A two-dimensional exciton on an ionized acceptor in a cavity of radius 1.5: a lower bound from the local energy, built term by term

Particles 1 and 2 move in the xy plane with masses 1 and 2 and charges −1 and 1, around a fixed particle 3 of charge −1. The distances of 1 and 2 from 3 are a and b, and from each other u. Throughout, ∇² stands for Σ∇ᵢ²/mᵢ and ∇f·∇g for Σ∇ᵢf·∇ᵢg/mᵢ, summed over the moving particles. A hard wall confines them to a ≤ 1.5 and b ≤ 1.5. E is the ground-state energy. In units with ħ = 1, in which the Coulomb energy of unit charges at unit distance is 1,
  H = −∇²/2 + V, with V = 1/a − 1/b − 1/u.
A large variational calculation gives E ≈ −2.8004 (computed). The task is to prove a lower bound without a basis set.

The configurations are |a − b| ≤ u ≤ a + b, with a ≤ 1.5 and b ≤ 1.5. The cosines of the triangle's angles at 1, 2 and 3 are c₁ = (a² + u² − b²)/(2au), c₂ = (b² + u² − a²)/(2bu) and c = (a² + b² − u²)/(2ab). The lowest state is unique and has no nodes, so it is a function of a, b and u. With Δ = ∇²,
  |∇a|² = 1, |∇b|² = 1/2, |∇u|² = 3/2, ∇a·∇b = 0, ∇a·∇u = c₁, ∇b·∇u = c₂/2, Δa = 1/a, Δb = 1/(2b), Δu = 3/(2u).

The local energy of φ = exp(−S) is
  W = Hφ/φ = V + ΔS/2 − |∇S|²/2.
For any state ψ of this form, integration by parts gives ⟨ψ|H − W|ψ⟩ = ∫|∇ψ − ψ∇φ/φ|²/2 ≥ 0, so E ≥ inf W (Barta's inequality). Here S must be finite inside the region. It may have cusps, but no kink across a surface, which would add a delta function to W. W is concave in the coefficients of S, so optimizing them is a convex problem with one constraint for each configuration, and only a few constraints are active. Adding a multiple of f to S changes W at the rate Δf/2 − ∇S·∇f. It can raise the best bound by at most its coefficient times the sum of these rates, weighted by the active constraints' Lagrange multipliers. Limits are for ε → 0⁺. Where W diverges, the constraint is that its leading coefficient is not negative, and the rates are those of that coefficient. The rates use the printed coefficients. Multipliers and optimized values are only computed. The multipliers add up to 1, apart from those where W diverges, and negligible ones are left out. “Proved” means that W ≥ the bound, with its denominators cleared, was verified rigorously for all configurations by Bernstein subdivision. Proved bounds are rounded down, and the gaps and their percentages come from the bounds and E as printed.

Start with S = αa + βb + γu + δ ln(2.25 − a²) + η ln(2.25 − b²), for which
  W = (α + 2)/(2a) + (β − 4)/(4b) + (3γ − 4)/(4u) − 3γ²/4 − 2δ/(2.25 − a²) − 2δa²/(2.25 − a²)² − η/(2.25 − b²) − ηb²/(2.25 − b²)² − (α − 2δa/(2.25 − a²))²/2 − (β − 2ηb/(2.25 − b²))²/4 − γc₁(α − 2δa/(2.25 − a²)) − γc₂(β − 2ηb/(2.25 − b²))/2.
With η = 0, δ = −1, γ = 1.34, β = 4 and α = −0.8, E ≥ −6.2 is proved, which leaves a gap of 3.4 to the computed E.
At the optimum, the active constraints are:
  (1) a = 1.1, b = 0.94, u = 2.04 (in line on opposite sides of 3): multiplier 0.54
  (2) a = 0.46, b = 1.17, u = 0.71 (in line on the same side of 3): multiplier 0.46
  (3) a = 1 − ε, b = 1.5 − ε, u = 1 (particle 2 at the wall, 41° apart as seen from 3): ε²W → −η²/4 − η/4, multiplier 13
  (4) a = 1 + ε, b = ε, u = 1 (particle 2 at 3, in line on the same side of 3): εW → β/4 − 1, multiplier 9.7
  (5) a = 1, b = 1, u = ε (particles 1 and 2 together): εW → 3γ/4 − 1, multiplier 5.6
Constraint (1) lies on a = b + ℓ, u = 2b + ℓ for some ℓ, where
  W = (β − 4)/(4b) + (3γ − 4)/(4(2b + ℓ)) − 8δ/((3 + 2b + 2ℓ)(3 − 2b − 2ℓ)) − 32δ(b + ℓ)²/((3 + 2b + 2ℓ)²(3 − 2b − 2ℓ)²) − 4η/(9 − 4b²) − 16ηb²/(9 − 4b²)² + (α + 2)/(2(b + ℓ)) − (α + γ − 8δ(b + ℓ)/((3 + 2b + 2ℓ)(3 − 2b − 2ℓ)))²/2 − (β + γ − 8ηb/(9 − 4b²))²/4.

Each new term comes from a scan of simple ones, with constants sized from the variational wave function. Every candidate in turn is added, with all the coefficients roughly optimized, and one is picked by how much of the gap it closes, with a penalty for a long Δf. The other candidates shown are sampled afterwards, favouring those that gain, but leaving out any that beat it or nearly tie. Pairs of the candidates shown are tried too, though some may be skipped. A pair is kept only if it looks clearly better than those tried that include the term picked and have no tiny coefficient. The search also tries dropping a term that it added earlier, or changing any constant in it. These tries are reported only when they are adopted.

Round 1. About 200 candidates are tried for a term ζf, including these:
  f = ln(2 + b² + u²), Δf = 2(8 + a² + 2b²)/(2 + b² + u²)².
  f = ln(3 + a² + b² + u²), Δf = 6(6 + a² + 2b²)/(3 + a² + b² + u²)².
  f = u²/(a + b), Δf = 6/(a + b) − u²/(a(a + b)²) − u²/(2b(a + b)²) − 2u(2c₁ + c₂)/(a + b)² + 3u²/(a + b)³.
  f = ln(0.2 + b² + u²), Δf = 10(4 + 5a² + 10b²)/(1 + 5b² + 5u²)².
With all the coefficients optimized again:
  f | rates at (1), (2), (3), (4), (5) | weighted sum | best ζ | bound
  ln(2 + b² + u²) | −3.6, −2.5, 0, 0, 0 | −3.1 | −2.2 | −4.6
  ln(3 + a² + b² + u²) | −3.2, −1.1, 0, 0, 0 | −2.2 | −2.1 | −5.2
  u²/(a + b) | −5.3, −1.6, 0, −0.25, 0 | −6.0 | −0.50 | −4.9
  ln(0.2 + b² + u²) | −5.0, −5.1, 0, 0, 0 | −5.0 | −0.34 | −5.5
Keep ln(2 + b² + u²), so that S = αa + βb + γu + δ ln(2.25 − a²) + η ln(2.25 − b²) + ζ ln(2 + b² + u²).
With ζ = −2, η = −0.3, δ = −0.8, γ = 1.4, β = 4.3 and α = 0.47, E ≥ −4.7 is proved, which leaves a gap of 1.9.
At the optimum, the active constraints are:
  (1) a = 0.404, b = 0.083, u = 0.487 (in line on opposite sides of 3): multiplier 0.7
  (2) a = 0.477, b = 0.562, u = 0.085 (in line on the same side of 3): multiplier 0.23
  (3) a = 1.3, b = 1.14, u = 0.16 (in line on the same side of 3): multiplier 0.07

Round 2. About 200 candidates are tried for a term κf, including these:
  f = (a − b)²/(2 + u), Δf = 2(a − b)/(a(2 + u)) − (a − b)/(b(2 + u)) + 3/(2 + u) − 3(a − b)²/(2u(2 + u)²) + 2(a − b)(c₂ − 2c₁)/(2 + u)² + 3(a − b)²/(2 + u)³.
  f = au, Δf = 3a/(2u) + u/a + 2c₁.
  f = ln(2 + a² + b²), Δf = 6/(2 + a² + b²) − 4a²/(2 + a² + b²)² − 2b²/(2 + a² + b²)².
  f = au/(a + u), Δf = (3a⁴ + a³u − 4ab²u + 2au³ + 2u⁴)/(2au(a + u)³).
  f = ln(0.5 + a²), Δf = 8/(1 + 2a²)².
With all the coefficients optimized again:
  f | rates at (1), (2), (3) | weighted sum | best κ | bound
  (a − b)²/(2 + u) | 0.41, 0.38, −0.00095 | 0.37 | 0.60 | −4.45
  au | 0.11, 2.0, 0.87 | 0.60 | 0.16 | −4.56
  ln(2 + a² + b²) | 0.64, 0.16, −3.0 | 0.27 | 1.2 | −4.38
  au/(a + u) | −0.584, 1.96, −0.340 | 0.018 | no gain (meaning under about 1% of what is left to gain)
  ln(0.5 + a²) | 0.68, 2.4, −6.2 | 0.59 | 1.2 | −4.10
Keep ln(0.5 + a²), so that S = αa + βb + γu + δ ln(2.25 − a²) + η ln(2.25 − b²) + ζ ln(2 + b² + u²) + κ ln(0.5 + a²).
With κ = 1.2, ζ = −2.1, η = −0.3, δ = −0.96, γ = 1.43, β = 4.2 and α = −1.5, E ≥ −4.17 is proved, which leaves a gap of 1.4.
At the optimum, the active constraints are:
  (1) a = 0.592, b = 0.073, u = 0.665 (in line on opposite sides of 3): multiplier 0.484
  (2) a = 0.77, b = 0.23, u = 0.64 (48° apart as seen from 3): multiplier 0.29
  (3) a = 0.563, b = 0.658, u = 0.095 (in line on the same side of 3): multiplier 0.13
  (4) a = 0.164, b = 0.24, u = 0.076 (in line on the same side of 3): multiplier 0.07
  (5) a = 1.39, b = 1.25, u = 0.14 (in line on the same side of 3): multiplier 0.02
  (6) a = 1, b = 1.3, u = 2.3 (in line on opposite sides of 3): multiplier 0.006

Round 3. About 190 candidates are tried for a term νf, including these:
  f = ln(0.3 + a² + b² + u²), Δf = 120(3 + 5a² + 10b²)/(3 + 10a² + 10b² + 10u²)².
  f = bu, Δf = 3b/(2u) + u/(2b) + c₂.
  f = (b − u)²/(0.5 + a)², Δf = (b − u)/(b(0.5 + a)²) − 3(b − u)/(u(0.5 + a)²) + 2(2 − c₂)/(0.5 + a)² − 2(b − u)²/(a(0.5 + a)³) + 8c₁(b − u)/(0.5 + a)³ + 6(b − u)²/(0.5 + a)⁴.
  f = ab/(0.3 + a + b)², Δf = a/(2b(0.3 + a + b)²) + b/(a(0.3 + a + b)²) − 3a/(0.3 + a + b)³ − 6b/(0.3 + a + b)³ + 9ab/(0.3 + a + b)⁴.
  f = (u − a)/(1 + b), Δf = −1/(a(1 + b)) + 3/(2u(1 + b)) − (u − a)/(2b(1 + b)²) − c₂/(1 + b)² + (u − a)/(1 + b)³.
With all the coefficients optimized again:
  f | rates at (1), (2), (3), (4), (5), (6) | weighted sum | best ν | bound
  ln(0.3 + a² + b² + u²) | −3.0, −0.77, 2.0, 11, −7.2, −3.7 | −0.81 | −0.28 | −4.00
  bu | 1.2, −0.61, 3.7, 1.7, −4.3, −11 | 0.85 | 0.13 | −4.06
  (b − u)²/(0.5 + a)² | −3.5, 1.7, −7.9, −5.6, 6.3, −0.92 | −2.5 | −0.25 | −3.78
  ab/(0.3 + a + b)² | 0.072, −0.49, −0.18, −0.0045, −0.15, −0.14 | −0.13 | −0.42 | −4.08
  (u − a)/(1 + b) | −2.3, 1.1, 1.6, −0.014, 2.6, −0.67 | −0.54 | −0.64 | −3.95
Keep (b − u)²/(0.5 + a)², so that S = αa + βb + γu + δ ln(2.25 − a²) + η ln(2.25 − b²) + ζ ln(2 + b² + u²) + κ ln(0.5 + a²) + ν(b − u)²/(0.5 + a)².
With ν = −0.25, κ = 0.8, ζ = −1.3, η = −0.2, δ = −0.98, γ = 1.34, β = 4 and α = −1.39, E ≥ −3.8 is proved, which leaves a gap of 1.0.
At the optimum, the active constraints are:
  (1) a = 0.633, b = 0.149, u = 0.678 (101° apart as seen from 3): multiplier 0.925
  (2) a = 0.14, b = 0.25, u = 0.11 (in line on the same side of 3): multiplier 0.04
  (3) a = 1, b = 1.3, u = 2.3 (in line on opposite sides of 3): multiplier 0.03
  (4) a = 1.44, b = 1.32, u = 0.12 (in line on the same side of 3): multiplier 0.005
  (5) a = ε + ε², b = ε², u = ε + 2ε² (both at 3, in line on opposite sides of 3): ε²W → β/4 − 1, multiplier 2.2
  (6) a = ε, b = ε, u = ε² (both at 3, in the same direction from 3): ε²W → 3γ/4 − 1, multiplier 1.1

Round 4. About 190 candidates are tried for a term τf, including these:
  f = a²/(0.3 + b + u)², Δf = 4/(0.3 + b + u)² − a²/(b(0.3 + b + u)³) − 3a²/(u(0.3 + b + u)³) − 8ac₁/(0.3 + b + u)³ + 6a²(2 + c₂)/(0.3 + b + u)⁴.
  f = u²/(0.2 + u), Δf = 6/(0.2 + u) − 15u/(2(0.2 + u)²) + 3u²/(0.2 + u)³.
  f = au/(1 + a + u)², Δf = 3a/(2u(1 + a + u)²) + u/(a(1 + a + u)²) + 2c₁/(1 + a + u)² − a(9 + 4c₁)/(1 + a + u)³ − 2u(3 + 2c₁)/(1 + a + u)³ + 3au(5 + 4c₁)/(1 + a + u)⁴.
  f = ln(0.5 + a), Δf = 2/(a(1 + 2a)²).
  f = u³, Δf = 27u/2.
With all the coefficients optimized again:
  f | rates at (1), (2), (3), (4), (5), (6) | weighted sum | best τ | bound
  a²/(0.3 + b + u)² | 1.4, 8.8, 0.081, −7.6, 0, 0 | 1.6 | 0.25 | −3.44
  u²/(0.2 + u) | −0.71, 3.3, −4.1, −4.0, 0, 0 | −0.67 | −0.16 | −3.71
  au/(1 + a + u)² | −0.14, −0.23, −0.11, −2.1, 0, 0 | −0.15 | −0.90 | −3.66
  ln(0.5 + a) | −0.50, 7.8, −1.1, −8.7, 0, 0 | −0.23 | −1.4 | −3.63
  u³ | 1.9, 0.57, −55, 0.13, 0, 0 | 0.13 | no gain
Keep a²/(0.3 + b + u)², so that S = αa + βb + γu + δ ln(2.25 − a²) + η ln(2.25 − b²) + ζ ln(2 + b² + u²) + κ ln(0.5 + a²) + ν(b − u)²/(0.5 + a)² + τa²/(0.3 + b + u)².
With τ = 0.25, ν = −0.3, κ = 0.7, ζ = −0.97, η = −0.02, δ = −0.98, γ = 1.34, β = 4 and α = −1.54, E ≥ −3.47 is proved, which leaves a gap of 0.67.

So far, S = −1.54a + 4b + 1.34u − 0.98 ln(2.25 − a²) − 0.02 ln(2.25 − b²) − 0.97 ln(2 + b² + u²) + 0.7 ln(0.5 + a²) − 0.3(b − u)²/(0.5 + a)² + 0.25a²/(0.3 + b + u)²
gives E ≥ −3.47. The gap is 20% of the first one. Optimized, all the terms give −3.44, and leaving out one that was added earlier would give:
  without ln(2 + b² + u²): −5.7
  without ln(0.5 + a²): −3.65
  without (b − u)²/(0.5 + a)²: −3.86

The search went further. Those steps are left out, as each gained little or was not proved, but they did lead to a better bound. The best one proved is E ≥ −3.32, which leaves a gap of 0.52, and comes from
  S = −1.42a + 3.847b + 1.07u − 0.97 ln(2.25 − a²) − 0.006 ln(2.25 − b²) − 0.7 ln(2 + b² + u²) + 0.65 ln(0.5 + a²) − 0.37(b − u)²/(0.5 + a)² + 0.17a²/(0.3 + b + u)² − 0.024/(0.3 + b + u) + 0.09au.